Ten impenetrable particles of unequal masses

Point particles of masses 2, 3, 4, 3, 3, 3, 4, 3, 2 and 4 keep that order in a hard box of length 1. H = −Σ(1/mᵢ)∂ᵢ², and ψ vanishes at every contact, so this is a billiard in a 10-simplex. Bound its ground energy E, in units of π².

Bounds are rounded outwards (lower ones down, upper ones up). Percentages come from the printed bounds.

Equal masses m are free fermions with E = 385/m, and adding mass lowers E, so 385/4 ≤ E ≤ 385/2.

Let s₀, …, s₁₀ be the gaps. Their product φ is positive, and its local energy Hφ/φ, whose minimum is a lower bound (Barta), is 1/(s₀s₁) + 2/(3s₁s₂) + 1/(2s₂s₃) + 2/(3s₃s₄) + 2/(3s₄s₅) + 2/(3s₅s₆) + 1/(2s₆s₇) + 2/(3s₇s₈) + 1/(s₈s₉) + 1/(2s₉s₁₀). Apply AM–GM with the weights (8, 5, 5, 5, 5, 5, 4, 5, 6, 6)/54. The resulting monomial is least at s = (8, 13, 10, 10, 10, 10, 9, 9, 11, 12, 6)/108, so π²E ≥ 8×54³/(6⁶·8⁸·9¹⁸·10⁴⁰·11¹¹·12¹⁸·13¹³·15²⁵·16¹²·20⁵·24⁶)^(1/54), or E ≥ 79.61.

Dropping the kinetic energy of every (k + 1)-th particle turns it into a wall that may stand anywhere. A block between walls costs e/length², and by Hölder the blocks together cost at least (Σ∛e)³. Unequal blocks are triangles and tetrahedra, certified by finite elements. Their e and all cube roots are rounded down.

k | frozen particles | blocks' masses and e | cost
1 | 1, 3, 5, 7, 9 | (3) 1/3; (3) 1/3; (3) 1/3; (3) 1/3; (4) 1/4 | (0.693 + 0.693 + 0.693 + 0.693 + 0.629)³ ≥ 39.33
1 | 2, 4, 6, 8, 10 | (2) 1/2; (4) 1/4; (3) 1/3; (4) 1/4; (2) 1/2 | (0.793 + 0.629 + 0.693 + 0.629 + 0.793)³ ≥ 44.24
2 | 1, 4, 7, 10 | (3, 4) 1.450; (3, 3) 5/3; (3, 2) 2.062 | (1.131 + 1.185 + 1.272)³ ≥ 46.19
2 | 2, 5, 8 | (2) 1/2; (4, 3) 1.450; (3, 4) 1.450; (2, 4) 1.821 | (0.793 + 1.131 + 1.131 + 1.221)³ ≥ 78.18
2 | 3, 6, 9 | (2, 3) 2.062; (3, 3) 5/3; (4, 3) 1.450; (4) 1/4 | (1.272 + 1.185 + 1.131 + 0.629)³ ≥ 74.99
3 | 1, 5, 9 | (3, 4, 3) 4.304; (3, 4, 3) 4.304; (4) 1/4 | (1.626 + 1.626 + 0.629)³ ≥ 58.45
3 | 2, 6, 10 | (2) 1/2; (4, 3, 3) 4.237; (4, 3, 2) 4.953 | (0.793 + 1.618 + 1.704)³ ≥ 69.68
3 | 3, 7 | (2, 3) 2.062; (3, 3, 3) 14/3; (3, 2, 4) 4.873 | (1.272 + 1.671 + 1.695)³ ≥ 99.76
3 | 4, 8 | (2, 3, 4) 4.953; (3, 3, 4) 4.237; (2, 4) 1.821 | (1.704 + 1.618 + 1.221)³ ≥ 93.76

Each particle moves in k of its k + 1 rows, so E ≥ 39.33 + 44.24 ≥ 83.57, E ≥ (46.19 + 78.18 + 74.99)/2 ≥ 99.68 and E ≥ (58.45 + 69.68 + 99.76 + 93.76)/3 ≥ 107.2. From above, try Πsᵃ, with a power a for each gap.

gap | adjacent Σ1/m | a | Σ(1/m)/(2a − 1) | mean s
s₀ | 1/2 | 3/2 | 1/4 | 4/44.5 = 0.090
s₁ | 1/2 + 1/3 = 5/6 | 7/4 | 1/3 | 4.5/44.5 = 0.101
s₂ | 1/3 + 1/4 = 7/12 | 3/2 | 7/24 | 4/44.5 = 0.090
s₃ | 1/4 + 1/3 = 7/12 | 3/2 | 7/24 | 4/44.5 = 0.090
s₄ | 1/3 + 1/3 = 2/3 | 3/2 | 1/3 | 4/44.5 = 0.090
s₅ | 1/3 + 1/3 = 2/3 | 3/2 | 1/3 | 4/44.5 = 0.090
s₆ | 1/3 + 1/4 = 7/12 | 3/2 | 7/24 | 4/44.5 = 0.090
s₇ | 1/4 + 1/3 = 7/12 | 3/2 | 7/24 | 4/44.5 = 0.090
s₈ | 1/3 + 1/2 = 5/6 | 7/4 | 1/3 | 4.5/44.5 = 0.101
s₉ | 1/2 + 1/4 = 3/4 | 3/2 | 3/8 | 4/44.5 = 0.090
s₁₀ | 1/4 | 5/4 | 1/6 | 3.5/44.5 = 0.079

With Σ(2a + 1) = 44.5 and the fourth column's sum, Dirichlet's integral gives π²E ≤ 43.5×42.5×(79/24)/4. A polynomial factor improves on it:

degree | terms | E ≤ | excess over 107.2 | time
0 | 1 | 154.2 | 44% | 8 ms
1 | 11 | 152.8 | 43% | 8 ms
2 | 66 | 142.3 | 33% | 20 ms
3 | 286 | 139.6 | 30% | 0.2 s

So 107.2 ≤ E ≤ 139.6, where the lower bound is that of k = 3. The last trial state has the mean gaps (0.084, 0.101, 0.090, 0.090, 0.094, 0.094, 0.091, 0.090, 0.102, 0.096, 0.068).